20 spin-polarized electrons on Haldane's sphere at 2l = 29 with V₁, V₃ and V₅ repulsion

N = 20 spin-polarized electrons share the 30 orbitals of one Landau level on a sphere, a finite shell with l = 29/2. That is one flux quantum below the value 2l = (3/2) N of the conjugate Laughlin ν = 2/3 state. With n_m the number of pairs of angular momentum 2l − m (m odd), and Haldane's pseudopotentials V_m as coefficients,
H = n₁ + 0.4 n₃ + 0.1 n₅.
Bound the ground-state energy E.

Bounds are rounded outwards (lower ones down, upper ones up), and the certificate's constant down. Gaps come from the printed numbers, and the shares of the excess are rounded to sum to 100%.

The 15 numbers n_m ≥ 0 sum to 190. Spread evenly over the pair states they give 36.30, the mean energy of all 3.0×10⁷ states. The occupations 111000011111111110000011111110 of the L_z orbitals give E ≤ 33.00. An unrestricted determinant (0.3 s) gives E ≤ 32.33. Gaps to the best upper bound are given as shares of the 3.97 gained below that mean.

Minimizing ⟨H⟩ over mean n_m, under conditions that every state obeys, bounds E from below. The rank-k density multipole has the square G_k = 20 + 2 Σ R_k(m) n_m ≥ 0, where the 6j symbol in R_k(m) = 30(−1)^m{29/2 29/2 29−m; 29/2 29/2 k} makes it a polynomial in x = (29 − m)(30 − m)/449.5 − 1: R₁ = x, R₂ = (2697 x² + 6 x − 899)/1792. The ten holes form h_m = n_m − (1/3) w_m ≥ 0 pairs in a channel of w_m states, so n₁ ≥ 19, n₃ ≥ 53/3, n₅ ≥ 49/3 and so on.
The G_k with k ≤ 1 leave the bound at the trivial 0.
With G₁ and G₂ alone, the minimum 8.62 has n₅ ≈ 86.29, n₇ ≈ 57.58 and n₂₉ ≈ 46.13, where R₂ ≈ −0.332, −0.477, 1.000 and G₁ = G₂ = 0. Dually, with rounded multipliers, every V_m ≥ 0.0743 + 0.3124 R₁ + 0.2380 R₂, and Σ R_k n_m ≥ −10, so E ≥ 190·0.0743 − 10·0.5504 ≥ 8.61.
With G₁, …, G₃ alone, the minimum 26.42 has n₃ ≈ 55.03, n₅ ≈ 44.10, n₁₅ ≈ 30.47 and n₁₇ ≈ 60.41, where R₃ ≈ −0.400, −0.415, 0.425, 0.288 and G₁ = G₂ = G₃ = 0. Dually, again with rounded multipliers, every V_m ≥ 0.2145 + 0.5822 R₁ + 0.5316 R₂ + 0.3207 R₃, so E ≥ 190·0.2145 − 10·1.4345 ≥ 26.41.
With G₁, …, G₄ alone, the minimum 29.57 has n₁ ≈ 25.97, n₅ ≈ 36.05, n₇ ≈ 55.03, n₁₇ ≈ 66.30 and n₂₉ ≈ 6.64, where R₄ ≈ −0.194, −0.006, 0.314, −0.432, 1.000 and G₁ = G₂ = G₃ = G₄ = 0.
With G₁, …, G₈ alone, the minimum 30.34 has n₁ ≈ 22.32, n₃ ≈ 8.83, n₅ ≈ 44.99, n₇ ≈ 22.38, n₁₁ ≈ 29.16, n₁₃ ≈ 11.20, n₁₉ ≈ 47.79 and n₂₉ ≈ 3.34, where R₈ ≈ −0.348, 0.241, −0.300, 0.067, −0.086, −0.290, 0.210, 1.000 and G₁ = G₂ = G₃ = G₄ = G₆ = G₇ = G₈ = 0.
Each row gives the bound, and the multipole that its minimum violates most, both from unrounded n_m.
conditions | E ≥ | gap | worst multipole | time
G_k, k ≤ 1 | 0.00 | 814% | G₂ = −168 | <1 ms
G_k, k ≤ 2 | 8.62 | 597% | G₃ = −166 | <1 ms
G_k, k ≤ 3 | 26.42 | 149% | G₄ = −96 | 1 ms
G_k, k ≤ 4 | 29.57 | 70% | G₇ = −92 | 2 ms
G_k, k ≤ 5 | 29.57 | 70% | G₇ = −92 | 2 ms
G_k, k ≤ 6 | 29.57 | 70% | G₇ = −92 | 2 ms
G_k, k ≤ 8 | 30.34 | 50% | G₁₇ = −46 | 4 ms
G_k, k ≤ 10 | 30.35 | 50% | G₁₁ = −24 | 5 ms
G_k, k ≤ 12 | 30.38 | 49% | G₂₇ = −10 | 7 ms
G_k, k ≤ 16 | 30.38 | 49% | G₁₇ = −21 | 10 ms
G_k, k ≤ 20 | 30.49 | 46% | G₂₇ = −8.5 | 20 ms
G_k, k ≤ 28 | 30.50 | 46% | all ≥ 0 | 30 ms
all G_k, holes | 30.58 | 44% | all ≥ 0 | 30 ms

A rounded certificate for the full linear program subtracts
0.2903 G₁ + 0.2828 G₂ + 0.1615 G₃ + 0.035 G₄ + 0.0069 G₇ + 0.0091 G₁₅ + 0.01 G₁₆ + 0.0084 G₁₇ + 0.0133 h₉ + 0.0139 h₁₁ + 0.0121 h₂₃ + 0.0192 h₂₅ + 0.0287 h₂₇ + 0.0539 h₂₉
from H, leaving the constant −15.55097 and pair energies ≥ 0.24276. So E ≥ 190·0.24276 − 15.55097 ≥ 30.57. The best trial state's excess of 1.76 over that sits, by unrounded values, in G₃ (30%), G₂ (30%), G₁ (11%), G₄ (10%) and G₇ (3%), with the other 16% in smaller terms. The unrounded certificate, which isn't printed, proves the stronger 30.58.

For cubic O, O†O + OO† has no three-body part, so it constrains the n_m too. Its positivity for O = a†a†a† (T1: 39 blocks up to 5×5, 90 ms) leaves the bound as it is. Adding O = a†a†a (T2: 43 blocks up to 15×15, 0.2 s) gives 31.33 (gap 25%). In all, 31.33 ≤ E ≤ 32.33, with the lower bound from the run with T2, whose own certificate isn't printed.

The mean n_m for m ≤ 19 at each optimum, and the structure factor from all the unrounded n_m (uncertified):
m | x | spread evenly | linear program | + T1, T2 | best trial
1 | 0.81 | 24.90 | 19.88 | 19.00 | 20.41
3 | 0.56 | 23.15 | 17.77 | 24.49 | 23.69
5 | 0.33 | 21.40 | 36.02 | 25.38 | 24.45
7 | 0.13 | 19.66 | 19.54 | 20.92 | 20.66
9 | −0.07 | 17.91 | 13.67 | 16.58 | 16.88
11 | −0.24 | 16.16 | 12.33 | 14.89 | 15.04
13 | −0.39 | 14.41 | 13.34 | 13.66 | 14.22
15 | −0.53 | 12.67 | 13.63 | 13.50 | 13.32
17 | −0.65 | 10.92 | 13.00 | 11.75 | 11.92
19 | −0.76 | 9.17 | 13.60 | 10.42 | 9.97
G_k/20 for k = 1, …, 12, linear program: 0, 0, 0, 0, 1.63, 0.77, 0, 0.07, 0.16, 0.87, 0.89, 0.73.
+ T1, T2: 0.00, 0.02, 0.06, 0.22, 0.93, 0.68, 0.51, 0.49, 0.48, 0.47, 0.43, 0.37.
Best trial: 0.03, 0.09, 0.16, 0.26, 0.79, 0.62, 0.43, 0.45, 0.45, 0.46, 0.41, 0.38.

Adding ⟨H⟩ ≤ 32.34 (just above the upper bound) and extremizing each quantity proves that every ground state has 19.00 ≤ ⟨n₁⟩ ≤ 22.92, 17.66 ≤ ⟨n₃⟩ ≤ 29.11, 1.57 ≤ ⟨G₅⟩ ≤ 25.67 and G₁ ≤ 3.59. As L(L + 1) = 224.75 G₁, its angular momentum is L ≤ 27, out of a possible 100.